Blume–Emery–Griffiths model on the stuffed honeycomb lattice, with J₁, J₁′, J₂′, K₁ and D

The infinite stuffed honeycomb lattice consists of the integer points (x, y), of type A where x − y is divisible by 3 and B elsewhere, with metric R² = x² + xy + y². Each site has a spin S = 0 or ±1, and H = Σ J SᵢSⱼ + Σ K Sᵢ²Sⱼ² + Σ D Sᵢ², counting each pair once, with couplings labelled by symmetry class.

class | R² | example | pairs per site
1 | 1 | (0,0) to (1,0), A–B | 2
1′ | 1 | (1,0) to (0,1), B–B | 1
2′ | 3 | (0,0) to (1,1), A–A | 1

Bound the ground-state energy per site, E₀, for (J₁, J₁′, J₂′, K₁, D) = (−20, 19, 5, −17, 1), (3, −1, 2, 3, −1), (4, −2, 3, 2, −1) and (6, 2, 3, 2, 1).

With spatial averages Q = ⟨S²⟩, C = ⟨SᵢSⱼ⟩ and X = ⟨Sᵢ²Sⱼ²⟩, the energy per site is E = 2J₁C₁ + J₁′C₁′ + J₂′C₂′ + 2K₁X₁ + (1/3)DQ_A + (2/3)DQ_B. An inequality that holds in every state of a small cluster can be averaged over all the cluster's symmetry images. That makes it a linear constraint on these moments in any configuration, periodic or not. Below, a, b, c, … are the values on a cluster's sites, in order, and brackets give the classes of their pairs. Each step adds a constraint that the last optimum violates, and minimizes E again. The steps were picked from a wider search, with the final certificate known.

For (−20, 19, 5, −17, 1), E = (1/3)Q_A + (2/3)Q_B − 40C₁ + 19C₁′ + 5C₂′ − 34X₁. Term by term, E ≥ −98 at the moments (Q_A, Q_B, C₁, C₁′, C₂′, X₁) = (0, 0, 1, −1, −1, 1).
On the pair a (1,0), b (0,1) [types BB; in class 1′], a² + b² + 2ab ≥ 0 in all 3² states, so L₁ = Q_B + C₁′ ≥ 0. It was −1 at the last optimum; now linear programming gives E ≥ −292/3 at (0, 1, 1, −1, −1, 1).
On (0,0), (1,0) [types AB; in class 1], a² − a²b² ≥ 0 in all 3² states, so L₂ = Q_A − X₁ ≥ 0. It was −1; now E ≥ −97 at (1, 1, 1, −1, −1, 1).
On the equilateral triangle a (0,0), b (1,0), c (0,1) [types ABB; ab, ac in class 1; bc in 1′], 2a² + b² + c² − 2ab − 2ac + 2bc − a²b² − a²c² ≥ 0 in all 3³ states, so L₃ = Q_A + Q_B − 2C₁ + C₁′ − X₁ ≥ 0. It was −2; now E ≥ −59 at (1, 1, 1, 1, −1, 1).
On (2,−1), (0,0), (1,1) [types AAA; all pairs in class 2′], ab + ac + bc ≥ −1 in all 3³ states, so L₄ = 1 + 3C₂′ ≥ 0. It was −2; now E ≥ −167/3 at (1, 1, 1, 1, −1/3, 1).
On (0,0), (1,0), (1,1) [types ABA; ab, bc in 1; ac in 2′], a² + 2b² + c² − 2ab + 2ac − 2bc − a²b² − b²c² ≥ 0 in all 3³ states, so L₅ = Q_A + Q_B − 2C₁ + C₂′ − X₁ ≥ 0. It was −4/3; now E ≥ −163/3 at (1, 1, 1/3, −1/3, −1/3, 1).
The certificate is E + 163/3 = 19L₃ + (4/3)L₄ + L₅ + (59/3)(1 − Q_A) + (58/3)(1 − Q_B) + 14(1 − X₁), in which no term is negative. From above, a search of periodic cells suggests S = −1 where x − y ≡ 0, 1, 5 mod 6; otherwise S = +1 (6-site cell). Per cell SᵢSⱼ sums to 4 over 12, −2 over 6 and −2 over 6 pairs, which matches the optimum, so E₀ = −163/3.
Relative to the ordering energy (a uniformly random configuration’s energy minus this one’s), −130/9 + 163/3 = 359/9, the gap went 109%, 108%, 107%, 12%, 3.3%, 0, and dropping one constraint reopens it to 82% (L₃), 6.7% (L₄) or 3.3% (L₅). For general couplings the multipliers are J₁′ on L₃, (J₁ + J₁′ + J₂′)/3 on L₄, −J₁ − J₁′ on L₅, (−3J₁ − D)/3 on (1 − Q_A), (−3J₁ − 2D)/3 on (1 − Q_B) and J₁ − 2K₁ on (1 − X₁). Varying J₁′ alone, the proof holds for 15 ≤ J₁′ ≤ 20. Below 15 the structure is beaten by S = −1 everywhere, with moments (1, 1, 1, 1, 1, 1).

For (3, −1, 2, 3, −1), E = −(1/3)Q_A − (2/3)Q_B + 6C₁ − C₁′ + 2C₂′ + 6X₁. With L₁ to L₅, E ≥ −26/3 at (1, 1, −1, 1, −1/3, 0).
On the sites of L₂, ab + a²b² ≥ 0 in all 3² states, so L₆ = C₁ + X₁ ≥ 0. It was −1; now E ≥ −8/3 at (1, 1, −1, 1, −1/3, 1).
On the sites of L₅, a² + c² + ab + 2ac + bc ≥ 0 in all 3³ states, so L₇ = Q_A + C₁ + C₂′ ≥ 0. It was −1/3, but (1, 1, −2/3, 1, −1/3, 2/3) still reaches −8/3.
On the sites of L₂, −a² − b² + a²b² ≥ −1 in all 3² states, so L₈ = 1 − Q_A − Q_B + X₁ ≥ 0. It was −1/3; now E ≥ −22/9 at (1, 2/3, −2/3, 1, −1/3, 2/3).
On the sites of L₁, the integer N = a−b has ⟨N⟩ = 0 and ⟨N²⟩ = 2Q_B − 2C₁′, so N(N−1) ≥ 0 gives L₉ = Q_B − C₁′ ≥ 0. It was −1/3; now E ≥ −19/9 at (1, 2/3, −2/3, 2/3, −1/3, 2/3).
On the sites of L₅, a² + 2b² + c² + 2ab + 2ac + 2bc − a²b² − b²c² ≥ 0 in all 3³ states, so L₁₀ = Q_A + Q_B + 2C₁ + C₂′ − X₁ ≥ 0. It was −2/3; now E ≥ −2 at (2/3, 2/3, −1/3, 2/3, −1/3, 1/3).
On the centred triangle a (2,−1), b (0,0), c (1,0), d (1,1) [types AABA; ac, bc, cd in 1; ab, ad, bd in 2′], a² + b² + d² + 2ab + ac + 2ad + bc + 2bd + cd ≥ 0 in all 3⁴ states, so L₁₁ = Q_A + C₁ + 2C₂′ ≥ 0. It was −1/3; now E ≥ −11/6 at (1/2, 1, −1/2, 1, 0, 1/2).
On the centred triangle a (2,−1), b (0,0), c (1,0), d (1,1) [types AABA], add these lines, whose means follow the arrows:
  a² + b² + d² → 3Q_A
  2c² → 2Q_B
  3(ac + bc + cd) → 9C₁
  2(ab + ad + bd) → 6C₂′
Over 3⁴ states the least sum is 0, so L₁₂ = 3Q_A + 2Q_B + 9C₁ + 6C₂′ ≥ 0. It was −1; now E ≥ −16/9 at (1/3, 1, −1/3, 1, 0, 1/3).
The certificate is E + 16/9 = (14/3)L₆ + (4/3)L₈ + (5/9)L₉ + (5/6)L₁₁ + (1/18)L₁₂ + (4/9)(1 − C₁′). Take S = −1 at (0,0); S = 0 at (1,1), (2,2); otherwise S = +1, with periods (3,0), (0,3) (9-site √3×√3 cell). Per cell SᵢSⱼ sums to −6 over 18, 9 over 9 and 0 over 9 pairs, which matches the optimum, so E₀ = −16/9.
Relative to the ordering energy, 2 + 16/9 = 34/9, the gap went 182%, 24%, 24%, 18%, 8.8%, 5.9%, 1.5%, 0, and dropping one constraint reopens it to 85% (L₆), 24% (L₈), 9.8% (L₉), 3.4% (L₁₁) or 1.5% (L₁₂). The simpler choice of S = −1 on type A and S = +1 on type B has moments (1, 1, −1, 1, 1, 1), so the certificate's nonzero terms are L₁₁ = 2 and L₁₂ = 2, and it lies (5/6)·2 + (1/18)·2 = 16/9 above the lower bound.

For (4, −2, 3, 2, −1), E = −(1/3)Q_A − (2/3)Q_B + 8C₁ − 2C₁′ + 3C₂′ + 4X₁. With L₁ to L₁₂, E ≥ −41/9 at (2/3, 1, −2/3, 1, 1/3, 2/3).
The certificate is E + 41/9 = (17/6)L₆ + (5/2)L₈ + (4/3)L₁₀ + (5/18)L₁₂ + (1/18)(1 − Q_B) + 2(1 − C₁′). Take S = 0 at (0,0); S = −1 at (1,1), (2,2); otherwise S = +1, with periods (3,0), (0,3) (9-site √3×√3 cell). Per cell SᵢSⱼ sums to −12 over 18, 9 over 9 and 3 over 9 pairs, which matches the optimum, so E₀ = −41/9.
Relative to the ordering energy, 10/9 + 41/9 = 17/3, dropping one constraint reopens the gap to 39% (L₆), 14% (L₈), 7.8% (L₁₀) or 4.9% (L₁₂). For general couplings the multipliers are (6J₁ − 6J₂′ + 6K₁ + D)/6 on L₆, (2J₁ − 2K₁ − D)/2 on L₈, (6J₁ − 3J₂′ − 6K₁ − D)/3 on L₁₀, (6J₂′ + 6K₁ + D − 6J₁)/18 on L₁₂, (6J₁ − 6J₂′ − 6K₁ − 7D)/18 on (1 − Q_B) and −J₁′ on (1 − C₁′). Varying J₂′ alone, the proof holds for 13/6 ≤ J₂′ ≤ 19/6. Below 13/6 the structure is beaten by S = −1 on type A and S = +1 on type B, with moments (1, 1, −1, 1, 1, 1).

For (6, 2, 3, 2, 1), E = (1/3)Q_A + (2/3)Q_B + 12C₁ + 2C₁′ + 3C₂′ + 4X₁. With L₁ to L₁₂, E ≥ −6 at (1, 1, −1, −1, 1, 1).
On the rhombus a (0,0), b (1,0), c (0,1), d (1,1) [types ABBA], add:
  2(a² + d²) → 4Q_A
  b² + c² → 2Q_B
  3(ab + ac + bd + cd) → 12C₁
  2bc → 2C₁′
  4ad → 4C₂′
Over 3⁴ states the least sum is 0, so L₁₃ = 2Q_A + Q_B + 6C₁ + C₁′ + 2C₂′ ≥ 0. It was −2; now E ≥ −26/9 at (1, 2/3, −2/3, −2/3, 1, 2/3).
On the sites of L₁₃, add:
  a² + d² → 2Q_A
  2(b² + c²) → 4Q_B
  3(ab + ac + bd + cd) → 12C₁
  4bc → 4C₁′
  2ad → 2C₂′
Over 3⁴ states the least sum is 0, so L₁₄ = Q_A + 2Q_B + 6C₁ + 2C₁′ + C₂′ ≥ 0. It was −2; now E ≥ −34/15 at (1, 3/5, −3/5, 3/5, 1/5, 3/5).
On a (2,−1), b (0,0), c (1,0), d (0,1), e (1,1) [types AABBA], add:
  −(b² + e²) → −2Q_A
  4c² − 2d² → 2Q_B
  7(bc + ce) + 6ac + 2(bd + de) → 24C₁
  2cd → 2C₁′
  4be + 3(ab + ae) → 10C₂′
  2(b²d² + d²e²) + b²c² + c²e² → 6X₁
Over 3⁵ states the least sum is −6, so L₁₅ = 3 − Q_A + Q_B + 12C₁ + C₁′ + 5C₂′ + 3X₁ ≥ 0. It was −6/5; now E ≥ −2 at (3/5, 3/5, −1/5, −1/5, −1/5, 1/5).
The certificate is E + 2 = 2L₆ + (4/3)L₈ + (2/3)L₁₃ + (5/9)L₁₄ + (2/9)L₁₅. Take S = −1 on type A and S = +1 on type B. Per cell SᵢSⱼ sums to −6 over 6, 3 over 3 and 3 over 3 pairs, and the moments are (1, 1, −1, 1, 1, 1), so E₀ = −2.
Relative to the ordering energy, 22/9 + 2 = 40/9, the gap went 90%, 20%, 6.0%, 0, and dropping one constraint reopens it to 25% (L₆), 14% (L₈), 7.5% (L₁₃), 20% (L₁₄) or 6.0% (L₁₅).

The searches whose results were kept took 0.09 s, with candidate clusters and inequalities already listed.